Ising chain, with J₁, J₃, K and h

An infinite chain has spins σ = ±1. The energy is the sum over i of w = J₁σᵢ₋₁σᵢ + J₃σᵢ₋₃σᵢ + Kσᵢ₋₃σᵢ₋₂σᵢ₋₁σᵢ − hσᵢ. Bound the least energy per site, E₀, over all sequences, for (J₁, J₃, K, h) = (−2, 3, 2, 1), (2, −2, 3, 4) and (3, 3, −2, 4).

A sequence is a walk v → v′ on 8 states, the last three symbols, and w(x) is the cost of appending x. For any function u, u(v′) − u(v) telescopes, so E₀ ≥ min [w + u(v′) − u(v)] over all steps. Any cycle's mean cost is an upper bound, and the best u reaches the minimum mean cycle.

For (−2, 3, 2, 1), no step is cheaper than appending + to −++, so E₀ ≥ −2 − 3 − 2 − 1 = −8. Howard's policy iteration chooses one step p from each state, at first the cheapest. It keeps the best cycle, reroutes the states that miss it, and solves u(v) = w − (cycle mean) + u(v′) along p. The next round takes the steps of least w + u(v′). The table gives each round's p, after rerouting, and its u.

v | w(+) | w(−) | p₁ | u₁ | p₂ | u₂
+++ | 2 | −2 | − | 0 | − | 0
++− | 2 | −2 | − | −7/3 | − | −7/3
+−+ | −2 | 2 | + | −4/3 | + | −4/3
+−− | 6 | −6 | − | −14/3 | − | −14/3
−++ | −8 | 8 | + | −11/3 | + | −11/3
−+− | 0 | 0 | + | 3 | − | −1/3
−−+ | −4 | 4 | + | −10/3 | + | −10/3
−−− | −4 | 4 | + | −3 | + | −3

Gaps are relative to the full range of the energy per site, from the minimum to the maximum mean cycle, 25/3.
Round 1: repeating (−−−+++) gives E₀ ≤ −13/3. The worst step, −+− → +−−, gives E₀ ≥ −14/3 − 3 = −23/3, a gap of 40%.
Round 2: repeating (−−−+++) gives E₀ ≤ −13/3. Take u = u₂. Then no excess Δ = w + u(v′) − u(v) + 13/3 is negative:

v | u | Δ(+) | Δ(−)
+++ | 0 | 19/3 | 0
++− | −7/3 | 22/3 | 0
+−+ | −4/3 | 0 | 22/3
+−− | −14/3 | 35/3 | 0
−++ | −11/3 | 0 | 41/3
−+− | −1/3 | 10/3 | 0
−−+ | −10/3 | 0 | 34/3
−−− | −3 | 0 | 25/3

Δ vanishes along −−− → −−+ → −++ → +++ → ++− → +−− → −−−, which repeats (+++−−−), so E₀ = (J₁ − 3J₃ − K)/3 = −13/3. No other cycle ties. A cheapest fault, …(+++−−−) ++++−−− (+++−−−)…, pays 19/3 on +++ → +++. Now vary h ≥ 0 alone. As E₀ is concave, certificates at the crossings and limits (not shown) prove the whole table.

a ground state | E₀ | range
(+++−−−) | −13/3 | 0 ≤ h ≤ 14/3
(+++−) | (−4 − h)/2 | 14/3 ≤ h ≤ 10
(+) | 3 − h | h ≥ 10

For (2, −2, 3, 4), no step is cheaper than appending + to ++−, so E₀ ≥ −2 − 2 − 3 − 4 = −11.

v | w(+) | w(−) | p₁ | u₁ | p₂ | u₂
+++ | −1 | 1 | + | 0 | − | 6
++− | −11 | 11 | + | −18 | + | 0
+−+ | −7 | 7 | + | −8 | + | 6
+−− | −5 | 5 | + | −14 | + | 12
−++ | −3 | 3 | + | −2 | − | 8
−+− | −1 | 1 | + | −8 | + | 10
−−+ | 3 | −3 | − | −10 | − | 12
−−− | −7 | 7 | + | −16 | + | 10

Gaps are relative to the full range, 12.
Round 1: repeating (+) gives E₀ ≤ −1. The worst step, +++ → ++−, gives E₀ ≥ 1 − 18 = −17, a gap of 133%.
Round 2: repeating (++−) gives E₀ ≤ −5. Take u = u₂. Then no excess Δ = w + u(v′) − u(v) + 5 is negative:

v | u | Δ(+) | Δ(−)
+++ | 6 | 4 | 0
++− | 0 | 0 | 28
+−+ | 6 | 0 | 16
+−− | 12 | 0 | 8
−++ | 8 | 0 | 0
−+− | 10 | 0 | 8
−−+ | 12 | 4 | 0
−−− | 10 | 0 | 12

Δ vanishes along ++− → +−+ → −++ → ++−, which repeats (++−), so E₀ = (3J₃ − J₁ − K − h)/3 = −5. Other cycles, such as (+++−), have no excess either. In all, 5 steps on 4 states lie on such cycles. The largest eigenvalue of their adjacency matrix is the root 1.2207 of x⁴ − x − 1, whose logarithm, 0.199, is the residual entropy per site. Now vary h ≥ 0 alone.

a ground state | E₀ | range
(++−) | (−11 − h)/3 | 0 ≤ h ≤ 4
(+++−) | (−6 − h)/2 | 4 ≤ h ≤ 12
(+) | 3 − h | h ≥ 12

For (3, 3, −2, 4), no step is cheaper than appending + to −+−, so E₀ ≥ −3 − 3 − 2 − 4 = −12.

v | w(+) | w(−) | p₁ | u₁ | p₂ | u₂
+++ | 0 | 0 | − | 14 | − | 14
++− | −2 | 2 | + | 6 | + | 6
+−+ | 4 | −4 | − | 0 | − | 0
+−− | −6 | 6 | + | 12 | + | 12
−++ | −2 | 2 | + | 20 | − | 16
−+− | −12 | 12 | + | −4 | + | −4
−−+ | −6 | 6 | − | 10 | − | 10
−−− | −8 | 8 | + | 10 | + | 10

Gaps are relative to the full range, 16.
Round 1: repeating (−+) gives E₀ ≤ −8. The worst step, −++ → ++−, gives E₀ ≥ 2 + 6 − 20 = −12, a gap of 25%.
Round 2: repeating (−+) gives E₀ ≤ −8. Take u = u₂. Then no excess Δ = w + u(v′) − u(v) + 8 is negative:

v | u | Δ(+) | Δ(−)
+++ | 14 | 8 | 0
++− | 6 | 0 | 16
+−+ | 0 | 28 | 0
+−− | 12 | 0 | 12
−++ | 16 | 4 | 0
−+− | −4 | 0 | 36
−−+ | 10 | 8 | 0
−−− | 10 | 0 | 16

Δ vanishes along −+− → +−+ → −+−, which repeats (+−), so E₀ = K − J₁ − J₃ = −8. No other cycle ties. A cheapest fault, …(+−) ++−+− (+−)…, pays 28 on +−+ → −++. Now vary h ≥ 0 alone.

a ground state | E₀ | range
(+−) | −8 | 0 ≤ h ≤ 12
(+) | 4 − h | h ≥ 12